Raising a lower bound one Pauli string at a time: one N–O σ bond and two lone pairs of the molecule CN(N)O

The molecule CH₆N₂O (SMILES CN(N)O, with its heavy atoms numbered from the left). Bond lengths in Å: N2–O 1.47. We keep 6 electrons in 4 localized RHF/6-31G orbitals, and freeze the other 28. Filled in the mean field: 1 = σ(N2–O), 2 = sp(N2), 3 = p(O). Empty: 4 = σ*(N2–O).

With 3 up and 3 down electrons there are 16 determinants, which fit in 4 qubits. Qubits 1 and 2 say which orbital has no up electron, as 00, 10, 01 or 11 for orbitals 1 to 4, and qubits 3 and 4 say which has no down electron. In Pauli strings, with rounded coefficients in millihartree and without its constant or any very small terms, H is defined as the average of this sum and its image under the exchange of qubits 1 ↔ 3 and 2 ↔ 4:
−90 X1 + 404 Z1 + 3 X2 + 395 Z2 + 29 X1X2 − 90 X1Z2 − 39 Y1Y2 + 2 Z1X2 − 113 Z1Z2 + 12 X1X3 + 3 X1Z3 + 80 Z1Z3 − 2 X1X4 − 6 X1Z4 + 11 Z1X4 − 108 Z1Z4 + 20 X2X4 − 3 X2Z4 + 46 Z2Z4 + 6 X1X2X3 + 98 X1X2Z3 + 3 X1Z2Z3 − 5 Y1Y2X3 − 97 Y1Y2Z3 + 27 Z1X2X3 − 10 Z1X2Z3 − 2 Z1Z2X3 + 20 Z1Z2Z3 + 4 X1X2X4 − 64 X1X2Z4 − 28 X1Z2X4 − 6 X1Z2Z4 − 3 Y1Y2X4 + 64 Y1Y2Z4 − 2 Z1X2X4 + 3 Z1X2Z4 + 8 Z1Z2X4 − 7 Z1Z2Z4 + 50 X1X2X3X4 + 5 X1X2X3Z4 − 100 Y1Y2X3X4 − 4 X1X2Z3X4 + 12 X1Z2X3Z4 − 6 Y1Y2X3Z4 + 50 Y1Y2Y3Y4 + 4 Y1Y2Z3X4 + 19 Z1X2Z3X4 − 7 Z1X2Z3Z4 + 38 Z1Z2Z3Z4

E₀ is the lowest eigenvalue of this H. Its energy is linear in the moments, the expectation values of Pauli strings. As H is real, we can take the state to be real, so that strings with an odd number of Y's have moment zero. We also average the state over the exchange, so that a string and its image have the same moment. Minimizing ⟨H⟩ over all values of the moments that meet a chosen set of necessary conditions is a semidefinite program, and gives a lower bound (the moment or sum-of-squares hierarchy, or bootstrap).

The conditions that we impose are:
- Box bounds: every moment is within ±1.
- The square O†O has ⟨O†O⟩ ≥ 0 for every real combination O of the operators in a chosen basis, so that their moment matrix ⟨A†B⟩ is positive semidefinite. The basis can hold 1 and any string, times i if it has an odd number of Y's. Products follow from X² = Y² = Z² = 1, XY = iZ, YZ = iX and ZX = iY. A moment enters the program when it first appears in H or in a condition, so a larger basis can bring new unknowns. So we test a candidate on the known part of its matrix, leaving out the operators whose products with it are new moments.

This H is small enough to diagonalize, so we do that first. To make a trial state, we take the main kets of the exact lowest state, and optimize and round their amplitudes. This trial state, which we don't normalize, gives an upper bound. Its kets give the qubits in order, with Z = 1 on 0 and Z = −1 on 1.
ψ = 200|1111⟩ − 24|0000⟩ − 6|1010⟩ − 4|1000⟩ − 4|0010⟩ − 3|0101⟩
Its energy is U ≈ −895.414, and its correlation energy, counted from its first ket, is 26. By the gap we mean U minus the lower bound, and by a gain or loss a rise or fall of the lower bound. We also use E₀ to judge our progress and decide when to stop.

We start with these operators in the basis:
Basis: 1, X1, Z1, X2, Z2, X3, Z3, X4, Z4
The bound is then −1753.

At each step we look for single operators or small groups that would rule out the current minimizer, and shortlist them, mainly by cheap estimates that use ψ. We try each candidate by solving again, and keep the one that raises the bound most per operator. Those that we show or work through are picked afterwards: the winner, and a sample that favours large gains and violations. Choices are made before rounding, and ties or very near ties are broken arbitrarily. Gains, losses and computed bounds follow from the rounded gaps, so a very small gain or loss shows as zero. Moments, matrix entries, weights and other diagnostics are each rounded from unrounded values, so they can disagree in the last digits, or show as zero when small. Numbers are computed in floating point unless they are called proved. Proved bounds are rounded outwards, and the windows between them come from the printed numbers, as do percentages. By the minimizer we mean the optimal moments, taken near their analytic centre if they aren't unique.

The dual solution is a certificate: it writes ⟨H⟩ as the bound plus nonnegative terms, such as weighted squares. A term's slack is its value in ψ, so the slacks add up to the gap and show where the bound, or ψ, falls short. In a tight certificate, an operator's square can therefore have a large weight only if the operator nearly annihilates ψ. A certificate's split into squares isn't unique, so squares that we quote in different places can come from different splits.

Step 1. The gap is 858. We try 50 candidates, and show 7.
Terms with most slack, taking at most one from each block: 98(1 + ⟨X1X2Z3⟩) has 98; 97(1 − ⟨Y1Y2Z3⟩) has 97.
(a) The minimizer has ⟨Y1Y2⟩ = 1 (0.00 in ψ; coefficient −39 in ⟨H⟩, counting every term with this moment), ⟨Y1Y2Z3⟩ = 1 (0.00 in ψ; coefficient −97 in ⟨H⟩) and ⟨Z1⟩ = −1.00. For O = Z3 − Y1Y2 + 1,
⟨O†O⟩ = 3 − 2⟨Y1Y2Z3⟩ + 2⟨Z1⟩ − 2⟨Y1Y2⟩ = 3.00 − 2.00 − 2.00 − 2.00 = −3.00, against 1.1 in ψ.
Adding Y1Y2 would constrain ⟨Y1Y2Z3⟩, ⟨Y1Y2Z4⟩, ⟨Y1Y2⟩, ⟨Y1Y2X3⟩ and ⟨Y1Y2X4⟩, whose box-bound terms have slack 97 + 64 + 39 + 5 + 3 = 208. It gains 195.
(b) The minimizer has ⟨Z1X2Z3⟩ = 1 (0.00 in ψ; coefficient −10 in ⟨H⟩), ⟨X1X2Z3⟩ = −1 (0.00 in ψ; coefficient 98 in ⟨H⟩), ⟨X1X4⟩ = 0.99 (0.00 in ψ; coefficient −2 in ⟨H⟩) and ⟨Z1X4⟩ = 0.14. For O = X3 + iZ1Y3X4 − 0.7 X2 + 0.7 Z3,
⟨O†O⟩ = 2.98 − 2⟨Z1X2Z3⟩ − 1.4⟨X1X4⟩ + 1.4⟨X1X2Z3⟩ − 0.98⟨Z1X4⟩ = 2.98 − 2.00 − 1.39 − 1.40 − 0.14 = −1.95, against 3.0 in ψ.
Adding iZ1Y3X4 would bring in the new moment ⟨Y1X2Y3⟩, and constrain ⟨X1X2Z3⟩, ⟨Y1Y2Z3⟩ and ⟨Z1X2Z3⟩, whose box-bound terms have slack 98 + 97 + 10 = 205. It gains 170.
Gains from other candidates: iY1X2 → 64; X2Z3 → 105; Z2Z4 → 25; X1X2X3 → 62; Z1X2Z3Z4 → 44.
We keep Y1Y2. The new certificate has Y1Y2 in the square of Z3 − 0.66 Z4 − 0.25 Y1Y2 + 0.4 + …, with weight 193, and its cross terms with Y1Y2 supply all of the coefficient −97 of ⟨Y1Y2Z3⟩ in ⟨H⟩.

Step 2. The gap is 663. We try 51 candidates, and show 10.
(a) The minimizer has ⟨X1X2X3⟩ = −1 (0.00 in ψ; coefficient 6 in ⟨H⟩), ⟨X1X2X3Z4⟩ = −1 (0.00 in ψ; coefficient 5 in ⟨H⟩) and ⟨Z2⟩ = −0.98. For O = Z4 + X1X2X3 + 1,
⟨O†O⟩ = 3 + 2⟨X1X2X3Z4⟩ + 2⟨Z2⟩ + 2⟨X1X2X3⟩ = 3.00 − 2.00 − 1.96 − 2.00 = −2.96, against 1.1 in ψ.
Adding X1X2X3 would constrain ⟨X1X2X3X4⟩, ⟨X1X2X3⟩, ⟨X1X2X3Z4⟩ and ⟨Z1Z2X3⟩, whose box-bound terms have slack 38 + 6 + 5 + 2 = 51. It gains 63.
(b) The minimizer has ⟨X1X2⟩ = −0.99 (0.00 in ψ; coefficient 29 in ⟨H⟩) and ⟨X1X2X4⟩ = −1 (−0.04 in ψ; coefficient 4 in ⟨H⟩). For O = X1 + X2 + X3X4,
⟨O†O⟩ = 3 + 2⟨X1X2⟩ + 2⟨X1X2X3⟩ + 2⟨X1X2X4⟩ = 3.00 − 1.98 − 2.00 − 2.00 = −2.98, against 2.9 in ψ.
Adding X3X4 would constrain ⟨X1X2Z3⟩, ⟨Y1Y2X3X4⟩, ⟨X1X2Z4⟩, ⟨X1X2X3⟩ and ⟨X1X2X4⟩, whose box-bound terms have slack 98 + 76 + 64 + 6 + 4 = 248. It gains 211.
Gains from other candidates: Z1X4, Z2X4 and Z1Z2X3 → 265; Z2X4 → 66; Z2Z4 → 26; iY1X2Z3 → 113; Z1X2Z3 → 42; Z1Z2Z3 → 143; Z1Z2Z4 → 131; Z2Z3Z4 → 93.
We keep X3X4.

Step 3. The gap is 452. We try 50 candidates, and show 12.
(a) The minimizer has ⟨Z1Z2Z3Z4⟩ = −1 (1.00 in ψ), ⟨Z2⟩ = −0.98 and ⟨Z1Z2Z3⟩ = −1. For O = Z4 + Z1Z2Z3 + 1,
⟨O†O⟩ = 3 + 2⟨Z1Z2Z3Z4⟩ + 2⟨Z2⟩ + 2⟨Z1Z2Z3⟩ = 3.00 − 2.00 − 1.96 − 2.00 = −2.96, against 1.1 in ψ.
Adding Z1Z2Z3 would constrain ⟨Z1Z2Z3Z4⟩, ⟨Z1X2Z3Z4⟩ and ⟨Z1Z2Z3⟩, whose box-bound terms have slack 76 + 7 + 1 = 84. It gains 84.
(b) The minimizer has ⟨Y1Y2Y3Y4⟩ = −1 (−0.24 in ψ; coefficient 50 in ⟨H⟩), ⟨Y1Y2X3Z4⟩ = 1 (0.00 in ψ; coefficient −6 in ⟨H⟩), ⟨Z1⟩ = −1.00, ⟨X2⟩ = 0.03 and ⟨Z1X2⟩ = 0.00. For O = Z1 − iX1Y2Y3Y4 − 0.6 X2 + 0.6,
⟨O†O⟩ = 2.72 + 2⟨Y1Y2Y3Y4⟩ − 1.2⟨Z1X2⟩ + 1.2⟨Z1⟩ − 1.2⟨Y1Y2X3Z4⟩ − 0.72⟨X2⟩ = 2.72 − 2.00 + 0.00 − 1.20 − 1.20 − 0.02 = −1.70, against 1.1 in ψ.
Adding iX1Y2Y3Y4 would bring in 4 new moments, and constrain ⟨Y1Y2Y3Y4⟩ and ⟨Y1Y2X3Z4⟩, whose box-bound terms have slack 38 + 6 = 44. It gains 100.
Gains from other candidates: iX1Y2 → 76; Z1Z2 → 26; X2X3 → 72; Z2Z4 → 24; iX3Y4 → 69; Z3Z4 → 26; X1X2X4 → 39; Z1X2X4 → 95; Z1Z2Z4 → 91; X1Z2Z3Z4 → 28.
We keep iX1Y2Y3Y4.

Step 4. The gap is 352. We try 50 candidates, and show 10.
Terms with most slack: 38(1 + ⟨Z1Z2Z3Z4⟩) has 76; 50(1 + ⟨X1X2X3X4⟩) has 38; the square of Z3 + 0.99 Z1 − 0.79 Z4 − 0.69 Z2 + … with weight 66 has 30.
(a) The minimizer has ⟨Z1Z2Z4⟩ = 1 (−0.97 in ψ), ⟨Z2⟩ = −0.96 and ⟨Z1Z4⟩ = 0.89. For O = Z4 − Z2Z3Z4 + 1,
⟨O†O⟩ = 3 − 2⟨Z1Z4⟩ + 2⟨Z2⟩ − 2⟨Z1Z2Z4⟩ = 3.00 − 1.78 − 1.92 − 2.00 = −2.70, against 1.0 in ψ.
Adding Z2Z3Z4 would bring in the new moment ⟨X1Z2Z3Z4⟩, and constrain ⟨Z1Z2Z3Z4⟩, ⟨X1X2X3X4⟩ and ⟨Z1Z2Z4⟩, whose box-bound terms have slack 76 + 38 + 14 = 128. It gains 105.
(b) The minimizer has ⟨Z1X2X3⟩ = −1 (0.00 in ψ; coefficient 27 in ⟨H⟩) and ⟨X1Z2X4⟩ = 1 (0.00 in ψ; coefficient −28 in ⟨H⟩). For O = Z1 − Z4 − Z1X2X3Z4,
⟨O†O⟩ = 3 − 2⟨Z1Z4⟩ − 2⟨X1Z2X4⟩ + 2⟨Z1X2X3⟩ = 3.00 − 1.78 − 2.00 − 2.00 = −2.78, against 1.0 in ψ.
Adding Z1X2X3Z4 would bring in the new moment ⟨X1Z2Z3X4⟩, and constrain ⟨X1Z2X4⟩, ⟨Z1X2X3⟩, ⟨X1Z2X3Z4⟩, ⟨X1Z2Z3⟩ and ⟨Z1X2Z4⟩, whose box-bound terms have slack 28 + 27 + 12 + 3 + 3 = 73. It gains 68.
Gains from other candidates: X1Z2 → 46; Z2Z3 → 27; Z2Z4 → 24; Z3Z4 → 25; iY1Z2X4 → 42; iY2X3Z4 → 42; iX1Y2X3X4 → 47; X1Z2Z3X4 → 73.
We keep Z2Z3Z4. To see why Z2Z3Z4 and Z3 go together, note that Z2Z3Z4|1111⟩ = Z3|1111⟩. So this ket of ψ is annihilated by Z2Z3Z4 − Z3. Its square averages to 0 in ψ, against 1.0 for Z2Z3Z4 alone. The new certificate has Z2Z3Z4 in the square of Z2Z3Z4 − 0.51 iX1Y2Y3Y4 − 0.48 Z3 − 0.47 Z4 + …, with weight 49, and its cross terms with Z2Z3Z4 supply all of the coefficient 50 of ⟨X1X2X3X4⟩ in ⟨H⟩.

Step 5. The gap is 246.5. We try 50 candidates, and show 11.
Terms with most slack: the square of Z3 + 0.97 Z1 − 0.68 Y1Y2 + 0.66 X3X4 + … with weight 52 has 42; 28(1 − ⟨X1Z2X4⟩) has 28; 27(1 + ⟨Z1X2X3⟩) has 27.
(a) The minimizer has ⟨Z1X2X3⟩ = −1 (0.00 in ψ; coefficient 27 in ⟨H⟩), ⟨X1Z2X4⟩ = 1 (0.00 in ψ; coefficient −28 in ⟨H⟩), ⟨X2X4⟩ = −1.00 (−0.06 in ψ; coefficient 20 in ⟨H⟩), ⟨X1X2Z3⟩ = −0.33 and ⟨Y1Y2X3X4⟩ = 0.18. For O = Z1X2X4 + 0.7 X3X4 + 0.6 Z1 − 0.6 Y1Y2,
⟨O†O⟩ = 2.21 + 1.4⟨Z1X2X3⟩ + 1.2⟨X2X4⟩ − 1.2⟨X1Z2X4⟩ + 0.84⟨X1X2Z3⟩ − 0.84⟨Y1Y2X3X4⟩ = 2.21 − 1.40 − 1.20 − 1.20 − 0.28 − 0.15 = −2.02, against 1.9 in ψ.
Adding Z1X2X4 would bring in the new moments ⟨Y1Z2Y3Z4⟩ and ⟨Z1Y2Z3Y4⟩, and constrain ⟨X1Z2X4⟩, ⟨Z1X2X3⟩, ⟨Z1X2Z3X4⟩, ⟨X1X2Z3X4⟩ and ⟨Z1X2X4⟩, whose box-bound terms have slack 28 + 27 + 18 + 4 + 2 = 79. It gains 80.0.
(b) The minimizer has ⟨Z1Z4⟩ = 0.81. For O = X1Z2Z3X4 + 0.9 Z2 − 0.9 Z3,
⟨O†O⟩ = 2.62 + 1.8⟨Z1X2X3⟩ − 1.8⟨X1Z2X4⟩ − 1.62⟨Z1Z4⟩ = 2.62 − 1.80 − 1.80 − 1.31 = −2.29, against 1.0 in ψ.
Adding X1Z2Z3X4 would bring in the new moment ⟨X1Z2Z3X4⟩, and constrain ⟨X1Z2X4⟩, ⟨Z1X2X3⟩, ⟨Z1X2Z3X4⟩, ⟨X1Z2Z3⟩ and ⟨Z1X2Z4⟩, whose box-bound terms have slack 28 + 27 + 18 + 3 + 3 = 79. It gains 74.9.
Gains from other candidates: X1Z2 → 58.6; iX1Y3 → 28.0; X1X4 → 65.2; X2X3 → 70.6; X1Z2X3 → 76.4; iZ1Z3Y4 → 29.9; iY2X3Z4 → 51.3; Z1X2X3Z4 → 68.2; Z1Z2X3Z4 → 20.0.
We keep Z1X2X4. The new certificate has Z1X2X4 in the square of Z2 + 0.92 Y1Y2 − 0.89 X3X4 − 0.69 Z1X2X4 − 0.63 Z3 + …, with weight 22, and its cross terms with Z1X2X4 supply all of the coefficient 19 of ⟨Z1X2Z3X4⟩ in ⟨H⟩.

Step 6. The gap is 166.5. We try 50 candidates, and show 10.
(a) The minimizer has ⟨X1Z2X4⟩ = 0.74 (0.00 in ψ; coefficient −28 in ⟨H⟩), ⟨Z1X2X3⟩ = −0.49 (0.00 in ψ; coefficient 27 in ⟨H⟩) and ⟨Z1Z4⟩ = 0.87. For O = Y1Y2 − 0.9 iY1X2Z3 − 0.8 Z1X2X4,
⟨O†O⟩ = 2.45 − 1.8⟨Z1Z4⟩ − 1.6⟨X1Z2X4⟩ + 1.44⟨Z1X2X3⟩ = 2.45 − 1.57 − 1.18 − 0.71 = −1.01, against 0.66 in ψ.
Adding iY1X2Z3 would bring in the new moments ⟨Y1X2Y3⟩ and ⟨Y1X2Y3X4⟩. It gains 42.7.
(b) The minimizer has ⟨X1Z2Z3⟩ = −1 (0.00 in ψ; coefficient 3 in ⟨H⟩), ⟨X1Z2Z4⟩ = 1 (0.01 in ψ; coefficient −6 in ⟨H⟩) and ⟨Z1Z2⟩ = 0.85. For O = Z3 − Z4 + X1Z2,
⟨O†O⟩ = 3 − 2⟨Z1Z2⟩ + 2⟨X1Z2Z3⟩ − 2⟨X1Z2Z4⟩ = 3.00 − 1.70 − 2.00 − 2.00 = −2.70, against 1.0 in ψ.
Adding X1Z2 would bring in the new moment ⟨X1Z2X3⟩. It gains 33.6.
Gains from other candidates: iY2 and Z1Z2Z3 → 41.4; iX1Y3 → 17.5; X2X3 → 15.8; X1Z2X3 → 39.8; Z1X2Z3 → 20.3; iZ1Z2Y3 → 22.3; iX1Z2Y3Z4 → 23.6; Z1X2Z3Z4 → 29.9.
We keep iY1X2Z3. Note that iY1X2Z3|1111⟩ = Y1Y2|1111⟩. So this ket of ψ is annihilated by iY1X2Z3 − Y1Y2. Its square averages to 0.006 in ψ, against 1.0 for iY1X2Z3 alone. The new certificate has iY1X2Z3 in the square of iY1X2Z3 − 0.97 Y1Y2 − 0.88 Z2Z3Z4 + 0.33 Z1X2X4 + …, with weight 36, and its cross terms with iY1X2Z3 supply 24 of the coefficient 27 of ⟨Z1X2X3⟩ in ⟨H⟩.

Step 7. The gap is 123.8. We try 50 candidates, and show 13.
Terms with most slack: the square of Z2 − 0.53 iX1Y2Y3Y4 + 0.48 Y1Y2 + 0.68 + … with weight 61 has 26; 12(1 + ⟨X1Z2X3Z4⟩) has 12.
(a) The minimizer has ⟨X1Z2Z3⟩ = −1 (0.00 in ψ; coefficient 3 in ⟨H⟩), ⟨X1Z2Z4⟩ = 1 (0.01 in ψ; coefficient −6 in ⟨H⟩) and ⟨Z1Z2⟩ = 0.83. For O = Z1Z2X3Z4 − 0.9 Z1 + 0.9 Z2,
⟨O†O⟩ = 2.62 − 1.8⟨X1Z2Z4⟩ + 1.8⟨X1Z2Z3⟩ − 1.62⟨Z1Z2⟩ = 2.62 − 1.80 − 1.80 − 1.34 = −2.32, against 1.0 in ψ.
Adding Z1Z2X3Z4 would bring in the new moment ⟨X1Y2Y4⟩, and constrain ⟨X1Z2Z4⟩, ⟨X1X2X3Z4⟩, ⟨X1Z2Z3⟩ and ⟨Z1Z2X3⟩, whose box-bound terms have slack 6 + 5 + 3 + 2 = 16. It gains 19.3.
(b) The minimizer has ⟨X1X3⟩ = −0.90 (−0.02 in ψ; coefficient 12 in ⟨H⟩), ⟨X2X4⟩ = −0.09, ⟨X1X2Z4⟩ = 0.28, ⟨X1Z2X4⟩ = 0.37 and ⟨X1X2X3X4⟩ = −0.62. For O = iY1X2X3X4 + 0.9 Z1X2X4 + 0.6 Z1 − 0.5 Y1Y2,
⟨O†O⟩ = 2.42 + 1.8⟨X1X3⟩ + 1.2⟨X1X2X3X4⟩ − ⟨X1X2Z4⟩ + 1.08⟨X2X4⟩ − 0.9⟨X1Z2X4⟩ = 2.42 − 1.62 − 0.74 − 0.28 − 0.10 − 0.33 = −0.65, against 2.0 in ψ.
Adding iY1X2X3X4 gains 35.2.
Gains from other candidates: iY3 and iX1Z2Y3Z4 → 36.6; X1Z2 → 30.1; X1Z4 → 26.1; Z2Z4 → 34.3; X1Z2X3 → 27.0; X1Z2Z4 → 25.2; Z1X3Z4 → 17.5; X2Z3Z4 → 15.3; Z2X3Z4 → 17.8; X1Y2X3Y4 → 19.5; iY1X2Z3Z4 → 10.1.
We keep iY1X2X3X4.

Step 8. The gap is 88.6. We try 50 candidates, and show 13.
Terms with most slack: the square of Z2 + 0.95 Y1Y2 + 0.83 Z4 + 0.77 + … with weight 40 has 15; 12(1 + ⟨X1Z2X3Z4⟩) has 12; 8.0(1 + ⟨Z1Z2X4⟩) has 8.
(a) The minimizer has ⟨X1Z2Z3⟩ = −1 (0.00 in ψ; coefficient 3 in ⟨H⟩), ⟨X1Z2Z4⟩ = 1 (0.01 in ψ; coefficient −6 in ⟨H⟩) and ⟨Z1Z2⟩ = 0.91. For O = Z3 − Z4 + X1Z2,
⟨O†O⟩ = 3 − 2⟨Z1Z2⟩ + 2⟨X1Z2Z3⟩ − 2⟨X1Z2Z4⟩ = 3.00 − 1.82 − 2.00 − 2.00 = −2.82, against 1.0 in ψ.
Adding X1Z2 would bring in the new moment ⟨X1Z2X3⟩, and constrain ⟨X1Z2Z4⟩, ⟨X1X2X3Z4⟩, ⟨X1Z2Z3⟩ and ⟨Z1Z2X3⟩, whose box-bound terms have slack 6 + 5 + 3 + 2 = 16. It gains 28.2.
(b) The minimizer has ⟨X1Z2X3Z4⟩ = −1 (−0.02 in ψ; coefficient 12 in ⟨H⟩), ⟨X1X2X3Z4⟩ = −1 (0.00 in ψ; coefficient 5 in ⟨H⟩) and ⟨Z1X2⟩ = 0.09. For O = X1Z2X3 + 0.9 Z4 + 0.7 X4 − 0.6 Z3,
⟨O†O⟩ = 2.66 + 1.8⟨X1Z2X3Z4⟩ + 1.4⟨X1X2X3Z4⟩ − 1.08⟨Z1Z2⟩ − 0.84⟨Z1X2⟩ = 2.66 − 1.80 − 1.40 − 0.98 − 0.08 = −1.60, against 1.5 in ψ.
Adding X1Z2X3 would bring in the new moments ⟨X1Z2X3⟩ and ⟨Z1Y2Y3⟩, and constrain ⟨X1Z2X3Z4⟩ and ⟨X1X2X3Z4⟩, whose box-bound terms have slack 12 + 5 = 17. It gains 18.3.
Gains from other candidates: X1Z4 → 22.1; Z2Z4 → 12.9; X3Z4 → 22.3; X1Z2Z4 → 22.4; iZ1Y3Z4 → 18.0; iY2Z3Z4 → 7.6; iX1Y2X3Z4 → 8.4; X1Z2Z3Z4 → 21.1; Z1X2Z3Z4 → 24.4; Z1Z2X3Z4 → 19.9; Z1Z2Z3X4 → 17.5.
We keep X1Z2. Note that X1Z2|1111⟩ = −X1|1111⟩. So this ket of ψ is annihilated by X1Z2 + X1. Its square averages to 0.063 in ψ, against 1.0 for X1Z2 alone. The new certificate has X1Z2 in the square of Z2 − 0.85 X1Z2 − 0.83 X1 + 1.17 + …, with weight 24, and its cross terms with X1Z2 supply −47 of the coefficient −90 of ⟨X1Z2⟩ in ⟨H⟩.

In tables, O combines the new operators, and perhaps some already in the basis, so that its square has a negative average at the minimizer.

Step 9. The gap is 60.4. We try 50 candidates, and show 9.
Terms with most slack: the square of Y1Y2 − 0.91 Z1 − 0.8 iY1X2Z3 + 0.64 Z4 + … with weight 42 has 12; 12(1 + ⟨X1Z2X3Z4⟩) has 12; 8.0(1 + ⟨Z1Z2X4⟩) has 8.
The off-diagonal moments that lower the minimizer's energy most, relative to ψ, are ⟨X1Z2X3Z4⟩ = −1 (−0.02 in ψ; coefficient 12 in ⟨H⟩), ⟨Z1Z2X4⟩ = −1 (0.00 in ψ; coefficient 8 in ⟨H⟩), ⟨X1X3⟩ = −0.67 (−0.02 in ψ; coefficient 12 in ⟨H⟩) and ⟨Z1X2Z3Z4⟩ = 1 (0.00 in ψ; coefficient −7 in ⟨H⟩).
add | O | ⟨O†O⟩ | in ψ | gain
iX1Y3 | Z2Z3Z4 − 0.7 Z2 + 0.7 iX1Y3 | −0.76 | 0.55 | 10.6
Z2X4 | Z2X4 + 0.6 Z3 + 0.6 X4 − 0.6 iY1X2Z3 | −1.4 | 0.87 | 16.2
Z3X4 | Z3X4 + 0.7 Z2 + 0.6 Y1Y2 + 0.5 iY1X2X3X4 | −1.4 | 1.9 | 8.5
Z1Z2X4 | Z3 − Z1Z2X4 + 0.6 X4 − 0.6 Z4 | −1.6 | 0.33 | 14.8
Z2Z3X4 | Z2Z3X4 + 0.7 Z2 − 0.6 X4 + 1 | −1.6 | 0.30 | 10.7
iY1Z2X3Z4 | Z1 − 0.7 Z2 + 0.7 iY1Z2X3Z4 | −0.76 | 0.55 | 15.8
Z1X2Z3Z4 | Z1X2Z3Z4 + 0.7 Z1 + 0.6 X2 + 0.5 iY1X2X3X4 | −1.3 | 0.77 | 21.4
Z1Z2X3Z4 | X3 + 0.8 Z1Z2X3Z4 − 0.6 Y1Y2 + 0.5 X1 | −0.92 | 0.68 | 4.4
Z1Z2Z3X4 | Z1Z2Z3X4 − 0.6 Z2 + 0.6 X4 − 1 | −1.7 | 0.39 | 18.4
We keep Z1X2Z3Z4. Note that Z1X2Z3Z4|1111⟩ = −X2|1111⟩. So this ket of ψ is annihilated by Z1X2Z3Z4 + X2. Its square averages to 0.060 in ψ, against 1.0 for Z1X2Z3Z4 alone. The new certificate has Z1X2Z3Z4 in the square of Z1X2Z3Z4 + 0.81 X2 − 0.57 Z2 + 0.32 Z1 + …, with weight 12, and its cross terms with Z1X2Z3Z4 supply all of the coefficient 8 of ⟨Z1Z2X4⟩ in ⟨H⟩.

Step 10. The gap is 39.0. We try 50 candidates, and show 7.
Off the diagonal, the energy is lowered most by ⟨X1Z2X3Z4⟩ = −1 (−0.02 in ψ; coefficient 12 in ⟨H⟩), ⟨X1X3⟩ = −0.80 (−0.02 in ψ; coefficient 12 in ⟨H⟩) and ⟨Y1Y2Z3⟩ = 0.06 (0.00 in ψ; coefficient −97 in ⟨H⟩).
add | O | ⟨O†O⟩ | in ψ | gain
iX2Y4 | Z1X2X4 + 0.7 iX2Y4 − 0.7 iX1Y2Y3Y4 | −0.52 | 0.55 | 4.5
X1Z2X3 | Z4 − 0.7 Z3 + 0.7 X1Z2X3 | −0.75 | 0.55 | 16.4
iX1Z2Y4 | X3X4 − iX1Z2Y4 − 0.9 Z1X2Z3Z4 | −1.8 | 2.6 | 7.8
X1X3Z4 | Z2 − 0.7 Z1 + 0.7 X1X3Z4 | −0.75 | 0.55 | 16.6
X1X2X3X4 | X1 + X3 + 0.9 X1X2X3X4 | −1.2 | 2.6 | 14.1
iX1Z2Y3Z4 | Z3 − 0.7 Z4 + 0.7 iX1Z2Y3Z4 | −0.75 | 0.55 | 17.6
Z1Y2Y3Z4 | iY1X2Z3 − 0.7 Y1Y2 + 0.7 Z1Y2Y3Z4 | −0.70 | 0.55 | 10.6
We keep iX1Z2Y3Z4.

If a square averages to −v at the minimizer, forcing it up to zero should raise the bound by about kv²/2, where k is its stiffness. A new operator often gains more than that, since it allows other squares too. One extra solve gives the stiffness of every square: 1/k = gᵀ(∇²Φ)⁻¹g, where g is the gradient of that average with respect to the independent moments, and Φ = −μ Σ log det is the interior-point solver's barrier, summed over the blocks and scalar inequalities, at the central path's point with μ = gap/200. These estimates can be a poor guide, so we leave them out at steps where box bounds account for much of the gap.

Step 11. The gap is 21.35. We try 50 candidates, and show 10.
Off the diagonal, the energy is lowered most by ⟨X1X2Z4⟩ = 0.11 (0.00 in ψ; coefficient −64 in ⟨H⟩), ⟨X1Z2X4⟩ = 0.23 (0.00 in ψ; coefficient −28 in ⟨H⟩) and ⟨Y1Y2Y3Y4⟩ = −0.32 (−0.24 in ψ; coefficient 50 in ⟨H⟩).
add | lowest eigenvector of the enlarged matrix | eigenvalue −v | eigenvector's square in ψ | k | kv²/2 | gain
Z1X3 | 0.6 Z1X3 + 0.5 iY1X2X3X4 + 0.4 X3 + 0.3 Z1X2X4 + … | −0.61 | 0.25 | 23 | 4.3 | 3.99
iX3Y4 | 0.7 X3X4 − 0.5 iX3Y4 − 0.3 Z1X2Z3Z4 − 0.3 Y1Y2 + … | −0.32 | 0.26 | 130 | 6.7 | 11.66
iY3X4, Y1Y2X3, iY1Y2Y3 | 0.6 X3X4 − 0.5 iY1Y2Y3 − 0.4 iY3X4 + 0.4 Y1Y2X3 + … | −0.77 | 0.12 | 28 | 8.3 | 10.33
Y1Y2X4 | 0.6 Z3 + 0.6 Y1Y2X4 + 0.4 iX1Z2Y3Z4 − 0.2 Z4 + … | −0.61 | 0.42 | 34 | 6.3 | 7.01
iZ1X3Y4 | 0.6 X3X4 + 0.5 iZ1X3Y4 − 0.4 Y1Y2 + 0.3 iY1X2Z3 + … | −0.35 | 0.19 | 220 | 13 | 11.99
iZ1Y3X4 | 0.7 X3X4 + 0.5 iZ1Y3X4 − 0.3 Y1Y2 − 0.3 Z1X2Z3Z4 + … | −0.29 | 0.24 | 100 | 4.2 | 5.17
iY1Y2Y3X4 | 0.7 iY1Y2Y3X4 − 0.4 X3 − 0.4 iX1Y2Y3Y4 + 0.3 iY1X2X3X4 + … | −0.51 | 0.14 | 60 | 7.8 | 10.01
iY1Z2X3Z4 | 0.5 iY1Z2X3Z4 − 0.5 iX1Z2Y3Z4 − 0.5 Z3 + 0.5 Z1 + … | −0.23 | 0.033 | 68 | 1.8 | 1.55
iZ1X2X3Y4 | 0.6 Z3 − 0.6 iZ1X2X3Y4 + 0.4 iX1Z2Y3Z4 − 0.2 Z2 + … | −0.61 | 0.46 | 24 | 4.5 | 4.12
Z1X2Y3Y4 | 0.5 Z1X2Y3Y4 + 0.2 Z2 + 0.2 X1Z2 + 0.7 + … | −0.42 | 0.21 | 90 | 7.9 | 7.24
We keep iZ1X3Y4. Note that iZ1X3Y4|1111⟩ = −X3X4|1111⟩. So this ket of ψ is annihilated by iZ1X3Y4 + X3X4. Its square averages to 0.006 in ψ, against 1.0 for iZ1X3Y4 alone. The new certificate has iZ1X3Y4 in the square of X3X4 + 0.97 iZ1X3Y4 + 0.85 Z1 + 0.7 + …, with weight 28.

Step 12. The gap is 9.36. We try 51 candidates, and show 7.
Terms with most slack: the square of Z1 + 0.62 X1 + 0.62 X1Z2 + 0.63 + … with weight 46 has 3.3.
Off the diagonal, the energy is lowered most by ⟨X1X2Z3⟩ = −0.04 (0.00 in ψ; coefficient 98 in ⟨H⟩), ⟨Y1Y2Y3Y4⟩ = −0.30 (−0.24 in ψ; coefficient 50 in ⟨H⟩), ⟨X1⟩ = 0.037 (0.006 in ψ; coefficient −90 in ⟨H⟩) and ⟨Y1Y2Z3⟩ = 0.027 (0.000 in ψ; coefficient −97 in ⟨H⟩).
add | eigenvector | −v | in ψ | k | kv²/2 | gain
iY1X3 | 0.5 iY1X3 − 0.5 iX1Z2Y3Z4 + 0.4 Z1 − 0.4 Z2Z3Z4 + … | −0.23 | 0.030 | 59 | 1.6 | 1.69
Z1Z4 | 0.6 Z1Z4 + 0.4 Z1 + 0.4 Z2Z3Z4 + 0.3 Z3 + … | −0.10 | 0.013 | 690 | 3.5 | 4.88
iZ1X2Y4 | 0.6 Z1X2X4 − 0.5 iZ1X2Y4 + 0.4 Z3 − 0.4 Z2Z3Z4 + … | −0.091 | 0.012 | 510 | 2.1 | 3.84
X1X3Z4 | 0.6 Z1 − 0.5 iX1Z2Y3Z4 − 0.5 X1X3Z4 + 0.2 iY1X2X3X4 + … | −0.14 | 0.012 | 120 | 1.2 | 1.33
Y2Z3Y4 | 0.5 Y2Z3Y4 + 0.5 Z1X2X4 + 0.4 iX1Y2Y3Y4 + 0.4 iY1X2X3X4 + … | −0.24 | 0.027 | 64 | 1.8 | 1.73
X1Y2Y3X4 | 0.6 X1Y2Y3X4 + 0.4 iY1X2X3X4 − 0.4 iX1Y2Y3Y4 + 0.3 Z1 + … | −0.12 | 0.009 | 370 | 2.7 | 3.99
Y1X2X3Y4 | 0.6 Y1X2X3Y4 − 0.4 iX1Y2Y3Y4 + 0.3 X1Z2 + 0.3 X1 + … | −0.18 | 0.029 | 72 | 1.2 | 3.98
We keep Z1Z4.

Step 13. The gap is 4.48. We try 50 candidates, and show 10.
Terms with most slack: the square of iZ1X3Y4 + X3X4 + 0.93 Z3 + 0.63 iY1X2Z3 + … with weight 22 has 1.8.
Off the diagonal, the energy is lowered most by ⟨X1X2Z3⟩ = −0.024 (0.000 in ψ; coefficient 98 in ⟨H⟩), ⟨Z1X2X3⟩ = −0.05 (0.00 in ψ; coefficient 27 in ⟨H⟩), ⟨Y1Y2X3X4⟩ = 0.251 (0.237 in ψ; coefficient −100 in ⟨H⟩) and ⟨Y1Y2Z3⟩ = 0.014 (0.000 in ψ; coefficient −97 in ⟨H⟩).
add | eigenvector | −v | in ψ | k | kv²/2 | gain
iY1X3 | 0.5 iY1X3 − 0.5 iX1Z2Y3Z4 − 0.4 Z2Z3Z4 + 0.3 iX1Y2Y3Y4 + … | −0.18 | 0.016 | 53 | 0.86 | 0.87
iY1Z2X3 | 0.5 iX1Z2Y3Z4 + 0.5 iY1Z2X3 − 0.4 Z1 + 0.3 Z3 + … | −0.11 | 0.009 | 24 | 0.15 | 0.52
iZ1X2Y4 | 0.6 Z1X2X4 − 0.5 iZ1X2Y4 − 0.5 Z2Z3Z4 + 0.3 Z3 + … | −0.082 | 0.011 | 280 | 0.94 | 1.72
iZ1Y2X4 | 0.6 Z1X2X4 − 0.5 iZ1Y2X4 − 0.5 Z2Z3Z4 + 0.4 Z3 + … | −0.083 | 0.011 | 310 | 1.1 | 1.83
iX2Y3X4 | 0.5 Z3 − 0.4 Z1 + 0.2 iX2Y3X4 + 0.4 + … | −0.035 | 0.014 | 1100 | 0.67 | 0.93
X2Y3Y4 | 0.5 Z1 − 0.4 X1 + 0.4 iY1X2Z3 + 0.3 X2Y3Y4 + … | −0.067 | 0.033 | 320 | 0.72 | 1.65
Y2Z3Y4 | 0.5 Y2Z3Y4 + 0.5 Z1X2X4 + 0.4 iX1Y2Y3Y4 + 0.3 iY1X2X3X4 + … | −0.18 | 0.015 | 74 | 1.2 | 1.04
Z1X2X3X4 | 0.4 Z1 − 0.4 X1Z2 − 0.4 X1 + 0.2 Z1X2X3X4 + … | −0.045 | 0.016 | 840 | 0.85 | 1.54
Z1X2Y3Y4 | 0.4 X1Z2 + 0.4 X1 + 0.2 Z1X2Y3Y4 + 0.6 + … | −0.049 | 0.019 | 1100 | 1.3 | 1.91
iZ1Y2Z3X4 | 0.5 iZ1Y2Z3X4 + 0.5 Z1X2X4 − 0.3 Z4 − 0.3 Z2Z3Z4 + … | −0.14 | 0.010 | 250 | 2.5 | 1.73
We keep Z1X2Y3Y4. The new certificate has Z1X2Y3Y4 in the square of X1Z2 + 0.97 X1 + 0.44 Z3 + 0.29 Z1X2Y3Y4 + …, with weight 42, and its cross terms with Z1X2Y3Y4 supply 24 of the coefficient 50 of ⟨Y1Y2Y3Y4⟩ in ⟨H⟩.

Step 14. The gap is 2.565. We try 50 candidates, and show 9.
add | eigenvector | −v | in ψ | k | kv²/2 | gain
iY1X3 | 0.5 iY1X3 − 0.5 iX1Z2Y3Z4 − 0.5 Z2Z3Z4 + 0.4 Z1 + … | −0.13 | 0.008 | 63 | 0.53 | 0.795
iX2Y4 | 0.5 Z1X2X4 + 0.5 iX2Y4 − 0.3 Z2Z3Z4 + 0.3 iX1Y2Y3Y4 + … | −0.094 | 0.0029 | 450 | 2.0 | 1.599
iY1Z2X4, X1Z2Z3X4 | 0.5 X1Z2Z3X4 + 0.5 iY1Z2X4 + 0.3 Z2 + 0.3 Y1Y2 + … | −0.057 | 0.0046 | 270 | 0.44 | 0.993
iZ1Y2X4 | 0.5 Z1X2X4 − 0.5 iZ1Y2X4 − 0.4 Z2Z3Z4 + 0.4 Z3 + … | −0.063 | 0.0055 | 690 | 1.4 | 1.521
X2Z3X4 | 0.5 Z1X2X4 − 0.5 X2Z3X4 − 0.4 Z1 + 0.4 Z3 + … | −0.066 | 0.0045 | 190 | 0.41 | 0.808
Y2Z3Y4 | 0.5 Y2Z3Y4 + 0.5 Z1X2X4 + 0.4 iX1Y2Y3Y4 + 0.4 iY1X2X3X4 + … | −0.13 | 0.006 | 92 | 0.78 | 0.762
Y1Z2Y3Z4 | 0.5 iX1Z2Y3Z4 + 0.5 Z2Z3Z4 + 0.5 Y1Z2Y3Z4 − 0.3 Z1 + … | −0.060 | 0.0056 | 140 | 0.25 | 0.707
iZ1X2Z3Y4 | 0.5 Z1X2X4 + 0.5 iZ1X2Z3Y4 − 0.3 Z2Z3Z4 + 0.3 iX1Y2Y3Y4 + … | −0.11 | 0.004 | 420 | 2.5 | 1.663
iZ1Y2Z3X4 | 0.5 Z1X2X4 + 0.5 iZ1Y2Z3X4 + 0.3 iY1X2X3X4 − 0.3 Z2Z3Z4 + … | −0.11 | 0.003 | 450 | 2.7 | 1.646
We keep iZ1X2Z3Y4. The new certificate has iZ1X2Z3Y4 in the square of Z3 + 0.81 iZ1X2Z3Y4 + 0.76 Z1X2X4 + 0.96 + …, with weight 11.

Steps 15 and 16, showing only what we keep:
step | gap | add | O | ⟨O†O⟩ | in ψ | gain
15 | 0.902 | Z2Y3Y4 | X3X4 − Z2Y3Y4 + 0.8 X1 + 0.7 X1Z2 − 0.2 Y1Y2 | −0.10 | 0.050 | 0.494
16 | 0.408 | X1X2X4 | (no short one found with round coefficients and a sizeable violation) | – | – | 0.145

With 16 operators added, the bound is −895.677 and the gap is 0.263. We stop here, because little is left to gain in this way.

Putting every allowed operator into the basis would leave a gap of 0.166.

To see which of the first 15 choices still matter, we take each out of the final basis in turn:
operators | gain when added | loss if removed now
Y1Y2 | 195 | 6.80
X3X4 | 211 | 12.83
iX1Y2Y3Y4 | 100 | 3.60
Z2Z3Z4 | 105 | 51.2
Z1X2X4 | 80.0 | 33.8
iY1X2Z3 | 42.7 | 5.82
iY1X2X3X4 | 35.2 | 9.28
X1Z2 | 28.2 | 20.65
Z1X2Z3Z4 | 21.4 | 0.767
iX1Z2Y3Z4 | 17.6 | 12.44
iZ1X3Y4 | 11.99 | 0.814
Z1Z4 | 4.88 | 0.885
Z1X2Y3Y4 | 1.91 | 0.597
iZ1X2Z3Y4 | 1.663 | 1.755
Z2Y3Y4 | 0.494 | 0.301

The sum-of-squares certificate for the conditions that we chose, rounded to rational numbers and verified in exact arithmetic, proves E₀ ≥ −895.678. These are some of its main squares:
weight | operator | slack
109 | Z3 + 0.37 Z1 + 0.28 iZ1X3Y4 + 1.42 + … | 0.063
91 | Z1 + 0.56 Z1Z4 − 0.41 Z2 − 0.21 Z4 + … | 0.049
78 | X1Z2 + 0.98 X1 − 0.34 Z2 − 0.39 + … | 0.069
22 | X3X4 − 0.7 Y1Y2 − 0.65 Z1Z4 − 0.58 Z2Y3Y4 + … | 0.056
16 | Z2 + 0.83 Z4 − 0.37 iX1Y2Y3Y4 + 1.6 + … | 0.017
6.2 | iZ1X2Z3Y4 + 0.99 Z1X2X4 + 0.62 iX1Y2Y3Y4 + 0.53 iY1X2X3X4 + … | 0.009

With the trial state, we have proved −895.678 ≤ E₀ ≤ −895.414, a window of 0.264, or 1.0% of ψ's correlation energy. Our earlier diagonalization gave E₀ ≈ −895.580, so the lower bound is off by 0.098 and the upper by 0.166.